A wire with eight sharp bends

A hard-walled strip of width 1 has mitred corners. Its centre line comes from infinity, turns 150° left at A, runs 5, turns 150° right at B, runs 4.5, turns 30° left at C, runs 1, turns 90° left at D, runs 1.5, turns 45° left at E, runs 2, turns 120° right at F, runs 2, turns 90° left at G, runs 1, turns 30° right at H, and goes on for ever. Bound the eigenvalues λₙ of −∇² below the continuum's edge π².

Bounds are rounded outwards (lower ones down, upper ones up), and the sector's radius is rounded down. Gaps and binding energies come from the printed numbers.

A 30° sector of radius 3.863 fits into the outer corner at A, out to the inner corner. The first zero of J₆ is below 9.937, so λ₁ ≤ (9.937/3.863)² ≤ 6.618, which is already below the edge.

Let the two leads start 1/4 beyond the first and last inner corners. Cut each lead off. A hard wall at the cut raises the levels. A Robin wall with the coefficient κ = √(t − ε), where t is that lead's threshold, can only lower any level that lies below the energy ε. With ε at the edge, finite elements (Lehmann–Goerisch from below, Ritz from above) bracket the count:

lead kept, in widths | Robin levels ≥ | hard levels ≤ | count | time
0 | 5.643, 5.836, 7.816, 9.087, 9.300, 10.10 | 5.822, 6.027, 7.840, 9.108, 9.914 | 4 to 5 | 1.5 s
1/2 | 5.774, 5.855, 7.825, 9.096, 9.382, 10.08 | 5.803, 5.884, 7.832, 9.105, 9.668, 10.17 | 5 | 1.6 s
3/2 | 5.788, 5.864, 7.827, 9.099, 9.452, 10.03 | 5.794, 5.869, 7.830, 9.103, 9.527, 10.16 | 5 | 1.9 s

Putting ε at each level gives the lower bounds below, and trial tails that decay at the rate κ give the upper ones. Binding is the edge minus the upper bound.

n | κ | lower | upper | binding/edge | gap/binding
1 | 2.018 | 5.7883 | 5.7921 | 41.3% | 0.093%
2 | 2 | 5.8642 | 5.8676 | 40.5% | 0.085%
3 | 1.428 | 7.82821 | 7.82896 | 20.7% | 0.037%
4 | 0.8762 | 9.10103 | 9.10145 | 7.78% | 0.055%
5 | 0.6203 | 9.48448 | 9.48463 | 3.90% | 0.039%

So exactly five levels lie below the edge. By the same method, a lone bend has its lowest level in [9.8597, 9.8599] at 30°, [9.8208, 9.8210] at 45°, [9.1690, 9.1702] at 90°, [7.9131, 7.9186] at 120° and [5.8233, 5.8309] at 150°. So by the upper bounds λ₁ binds 1.01 times as strongly as the sharpest bend alone. The table gives the trial probabilities (uncertified).

n | AB | BC | CD | DE | EF | FG | GH | both ends
1 | 51.0% | 24.9% | <0.1% | <0.1% | <0.1% | <0.1% | <0.1% | 24.1%
2 | 48.9% | 25.2% | <0.1% | <0.1% | <0.1% | <0.1% | <0.1% | 25.9%
3 | <0.1% | <0.1% | 0.1% | 0.8% | 44.8% | 50.6% | 3.3% | 0.4%
4 | <0.1% | 12.3% | 37.1% | 43.0% | 3.7% | 1.9% | 1.5% | 0.5%
5 | <0.1% | 1.1% | 1.9% | 1.1% | 8.6% | 24.9% | 38.9% | 23.5%